Ground-state positivity for the XY model on a triangle

Each site has a spin ½ with Pauli matrices X, Y, Z, and a string is a product of these. Without a trial state, bound ⟨O⟩ from below in every ground state, for
  (a) H = −2X₁X₂ − 2X₁X₃ − 2X₂X₃ − Y₁Y₂ − Y₁Y₃ − Y₂Y₃
    O = X₁X₂
  (b) H = −3X₁X₂ − 3X₁X₃ − 3X₂X₃ + Y₁Y₂ + Y₁Y₃ + Y₂Y₃
    O = X₂X₃

Lower bounds are rounded down. Percentages come from the rounded numbers as printed.

(a) No operator A can lower a ground state's energy E₀, so ⟨A†[H, A]⟩ = ⟨A†(H − E₀)A⟩ ≥ 0. Write Re for the Hermitian part. A commutator with H has mean 0 in any eigenstate. Take
  A₁ = 3Z₁ + 4iY₁X₂ + iY₁X₃ − 9Z₁X₂X₃ + iX₁Y₂ − 3Z₁Y₂Y₃
    [H, A₁] = −24iY₁X₂ + 18Z₁ + 20Z₁X₂X₃ − 24iY₁X₃ − 4Z₂ − 8Y₁Z₂Y₃ − 2Y₁Y₂Z₃ + 4X₁Z₂X₃ − 2Z₃ − 2Z₁Y₂Y₃
    Re(A₁†[H, A₁]) = −240 + 256X₁X₂ − 218X₂X₃ + 248X₁X₃ − 40Z₁Z₂ + 26Z₂Z₃ + 4Y₁Y₃ − 8Z₁Z₃ − 26Y₂Y₃ − 38Y₁Y₂
  A₂ = 3Y₁Y₃ + 3iZ₁X₂Y₃ − 5Z₁Z₃ + 4iY₁X₂Z₃ + Y₁Y₂
    [H, A₂] = −32iZ₁X₂Y₃ − 28Y₁Y₃ − 32iY₁X₂Z₃ + 28Z₁Z₃ − 6Z₁Z₂ + 6iZ₁Y₂X₃ − 4iY₁Z₂X₃ + 10iX₁Y₂Z₃ − 8Z₂Z₃ + 6X₁X₂ + 8X₂X₃
    Re(A₂†[H, A₂]) = −448 + 458X₁X₂ + 456X₂X₃ − 454X₁X₃ + 4Z₂Z₃ + 82Y₁Y₂ + 74Z₁Z₂ + 50Y₁Y₃ − 38Z₁Z₃ + 4Y₂Y₃
  i[H, Z₁X₂Y₃]/2 = −2Y₁Y₃ + 2Z₁Z₃ + X₁X₂ − Z₁Z₂, whose mean is 0
  i[H, X₁Z₂Y₃]/2 = −2Y₂Y₃ + 2Z₂Z₃ − Z₁Z₂ + X₁X₂, whose mean is 0
Let W = 2Re(A₁†[H, A₁]) + Re(A₂†[H, A₂]) + 27(i[H, Z₁X₂Y₃]/2) − 28(i[H, X₁Z₂Y₃]/2), and compare it with O term by term:
operator | coefficient in W | in 969·O
X₁X₂ | 2·256 + 458 + 27 − 28 = 969 | 969
X₂X₃ | 2·(−218) + 456 = 20 | 0
X₁X₃ | 2·248 − 454 = 42 | 0
Z₁Z₂ | 2·(−40) + 74 + 27·(−1) − 28·(−1) = −5 | 0
Z₂Z₃ | 2·26 + 4 − 28·2 = 0 | 0
Y₁Y₃ | 2·4 + 50 + 27·(−2) = 4 | 0
Z₁Z₃ | 2·(−8) − 38 + 27·2 = 0 | 0
Y₂Y₃ | 2·(−26) + 4 − 28·(−2) = 8 | 0
Y₁Y₂ | 2·(−38) + 82 = 6 | 0
1 | 2·(−240) − 448 = −928 | 0
So 969·O = W + 928 − 20X₂X₃ − 42X₁X₃ + 5Z₁Z₂ − 4Y₁Y₃ − 8Y₂Y₃ − 6Y₁Y₂. As ⟨W⟩ ≥ 0 and no string's mean exceeds 1 in size, ⟨O⟩ ≥ (928 − 20 − 42 − 5 − 4 − 8 − 6)/969 = 281/323 ≥ 0.8699.

Numerically (uncertified) the least mean is 0.911, of which the bound proves 95%.

(b) Take
  A₁ = 6Z₂ + 7iX₁Y₂ − 13X₁Z₂X₃ − 2iY₁X₂ − iX₂Y₃
    [H, A₁] = −42iX₁Y₂ + 36Z₂ − 42iY₂X₃ + 2Z₁ + 42X₁Z₂X₃ − 12Z₁X₂X₃ − 6X₁X₂Z₃ − 6Z₃ + 12iY₁X₂ − 6Y₁Z₂Y₃ + 14Z₁Y₂Y₃ + 12iX₂Y₃
    Re(A₁†[H, A₁]) = −660 + 542X₁X₂ + 594X₂X₃ + 166Z₁Z₂ − 480X₁X₃ + 48Z₂Z₃ + 136Y₁Y₂ − 170Y₁Y₃ − 102Z₁Z₃ + 30Y₂Y₃
  A₂ = Z₃ − iX₂Y₃ − 4X₁X₂Z₃ + 4iX₁Y₃ − iY₁X₃
    [H, A₂] = 18X₁X₂Z₃ − 18iX₁Y₃ + 16Z₃ − 18iX₂Y₃ − 6Z₁X₂X₃ + 2Z₁ − 2Y₁Z₂Y₃ + 8Z₁Y₂Y₃ + 2iY₁X₃ − 2Z₂ − 2Y₁Y₂Z₃ + 2iY₂X₃
    Re(A₂†[H, A₂]) = −112 − 94X₁X₂ + 98X₁X₃ + 110X₂X₃ + 22Z₁Z₃ + 30Y₁Y₃ − 38Y₁Y₂ − 24Z₁Z₂ − 2Z₂Z₃ − 6Y₂Y₃
  i[H, Y₁Z₂X₃]/2 = 3Z₁Z₂ − 3Y₁Y₂ − X₂X₃ + Z₂Z₃, whose mean is 0
  i[H, Y₁X₂Z₃]/2 = 3Z₁Z₃ − 3Y₁Y₃ + Z₂Z₃ − X₂X₃, whose mean is 0
Let W = Re(A₁†[H, A₁]) + 5Re(A₂†[H, A₂]) − 18(i[H, Y₁Z₂X₃]/2) − 6(i[H, Y₁X₂Z₃]/2):
operator | in W | in 1168·O
X₂X₃ | 594 + 5·110 − 18·(−1) − 6·(−1) = 1168 | 1168
X₁X₂ | 542 + 5·(−94) = 72 | 0
Z₁Z₂ | 166 + 5·(−24) − 18·3 = −8 | 0
X₁X₃ | −480 + 5·98 = 10 | 0
Z₂Z₃ | 48 + 5·(−2) − 18 − 6 = 14 | 0
Y₁Y₂ | 136 + 5·(−38) − 18·(−3) = 0 | 0
Y₁Y₃ | −170 + 5·30 − 6·(−3) = −2 | 0
Z₁Z₃ | −102 + 5·22 − 6·3 = −10 | 0
Y₂Y₃ | 30 + 5·(−6) = 0 | 0
1 | −660 + 5·(−112) = −1220 | 0
So 1168·O = W + 1220 − 72X₁X₂ + 8Z₁Z₂ − 10X₁X₃ − 14Z₂Z₃ + 2Y₁Y₃ + 10Z₁Z₃. Thus ⟨O⟩ ≥ (1220 − 72 − 8 − 10 − 14 − 2 − 10)/1168 = 69/73 ≥ 0.9452.

Numerically the least mean is 0.980, of which the bound proves 96%.